Six s and d bosons between the U(5), O(6) and SU(3) limits: the lowest L = 2 level

In the interacting boson model of a nucleus, six bosons occupy one s and five d states. With n_d the number of d bosons, d̃_m = (−1)^m d_(−m) and T_k = [d† × d̃] coupled to rank k,
H = 50 n_d − Q·Q + 2 T₄·T₄, Q = d†s + s†d̃ − 0.2 (√7/2) T₂,
in units of the quadrupole strength. Bound E, the lowest energy with angular momentum L = 2.

After allowing for any numerical error, bounds are rounded outwards (lower ones down, upper ones up), and gaps come from the printed numbers. In the pair matrices, diagonal elements are rounded down, and the others away from zero.

Q = 0.8 Q′ + 0.2 Q″ mixes generators of O(6) and SU(3), so Q·Q = 0.8 Q′·Q′ + 0.2 Q″·Q″ − 0.28 T₂·T₂. In the labels σ of O(6) and τ of O(5), Q′·Q′ = σ(σ + 4) − τ(τ + 3), while Q″·Q″ = C/2 − 3L(L + 1)/8 with the SU(3) Casimir C = λ² + μ² + λμ + 3λ + 3μ, and T₂·T₂ = [4n_d(n_d + 5) − 4τ(τ + 3) + L(L + 1)]/14. Also T₄·T₄ = 18n_d(n_d + 5)/35 − [3τ(τ + 3) + L(L + 1)]/14. So at L = 2, H = f − 0.8 σ(σ + 4) − 0.1 C, with f = (1944/35) n_d + (194/175) n_d² + (51/175) τ(τ + 3) − 201/700, and E is at least the sum of the parts' minima. This L allows τ = 1, 2, 4, 5 with n_d = τ, τ + 2, …, and f is least at n_d = 1, τ = 1. With σ ≤ 6 and C ≤ 12·15 (at λ = 12, μ = 0), E ≥ 57.53 − 48 − 18 ≥ −8.47. The first two parts both conserve τ, and together are tridiagonal in n_d, since σ(σ + 4) = 6·10 − P†P with P = d̃·d̃ − s². At τ = 1 the diagonal is (25.53, 101839/700, 8039/28) and the off-diagonal −0.8·(√280, √216), with no eigenvalue below 24.04. Next, τ = 2 has none below 78.69, τ = 4 none below 201.16 and τ = 5 none below 268.79. So E ≥ 24.04 − 18 ≥ 6.04.

H is also a sum over 15 pairs, once one-body terms are shared among 5 partners. On the pair states (s², d²) of spin 0, (sd, d²) of spin 2 and d² of spin 4, the pair Hamiltonian, rounded so that its lowest eigenvalues can only fall, is [−2, −4.4722; −4.4722, 28.072], [7.506, 0.7484; 0.7484, 23.0991] and 21.0291, with lowest eigenvalues ≥ −2.651, 7.4701 and 21.0291. So E ≥ 15·(−2.651) ≥ −39.77. Fixing ⟨L·L⟩ = 6 gives −22.26.

Squares of one-body operators can't be negative, so they can be subtracted from H first, as can any multiple of L·L − 6, which vanishes in this sector. The best choice, rounded, is O₁†·O₁ + 2 (L·L − 6), with O₁ = −0.2 d†s + 2.4 s†d̃. The pair matrices become [−1.28, −2.3256; −2.3256, 45.768], [−1.086, 0.7484; 0.7484, 28.7951] and −1.2749, with lowest eigenvalues ≥ −1.3947, −1.1048 and −1.2749. So E ≥ 15·(−1.3947) ≥ −20.93. Unrounded, the bound is −20.80. Reoptimized, it falls to −22.26 without the squares of rank 2, while any other one kind can be left out to these digits.

The lowest L = 2 states of the three symmetry limits, and diagonalization (41 states), give upper bounds. The relaxations' moments are uncertified.
source | bound on E | ⟨n_d⟩ | ⟨n_d²⟩ | ⟨Q·Q⟩ | ⟨T₄·T₄⟩
U(5) vibrator | ≤ 17.54 | 1.00 | 1.00 | 36.07 | 1.80
O(6) γ-soft rotor | ≤ 82.65 | 2.43 | 7.43 | 56.34 | 8.78
SU(3) rotor | ≤ 163.93 | 3.73 | 15.38 | 52.69 | 15.12
diagonalization | ≤ 15.13 | 1.04 | 1.16 | 40.85 | 1.98
with squares (40 ms) | ≥ −20.80 | 0.25 | 1.50 | 34.43 | 0.56
pairs and L·L (20 ms) | ≥ −22.26 | 0.31 | 1.87 | 39.74 | 0.96
So 6.04 ≤ E ≤ 15.13, with the lower bound from the tridiagonal matrices. Relative to the quadrupole energy 40.85, the gaps are 58% for the separate Casimirs, 22% for the tridiagonal bound, 92% for pairs with ⟨L·L⟩ fixed and 88% with squares. Those last two fix only the mean of L·L, and mixing 1/26 of the true L = 12 level into the L = 0 one meets that at the energy (1/26)·315.44 + (25/26)·(−32.79) ≈ −19.40, which no positivity condition could exclude.

Two lower bounds and the upper bound, for even L up to 8:
L | tridiagonal | with squares | E ≤
0 | −43.75 | −32.81 | −32.79
2 | 6.04 | −20.80 | 15.13
4 | 60.02 | 9.28 | 67.30
6 | 118.04 | 58.79 | 123.54
8 | 180.00 | 126.33 | 183.71
E(2) − E(0) lies between 38.83 and 47.94, and the ratio [E(4) − E(0)]/[E(2) − E(0)] between 1.93 and 2.58, which excludes a rigid rotor's 10/3.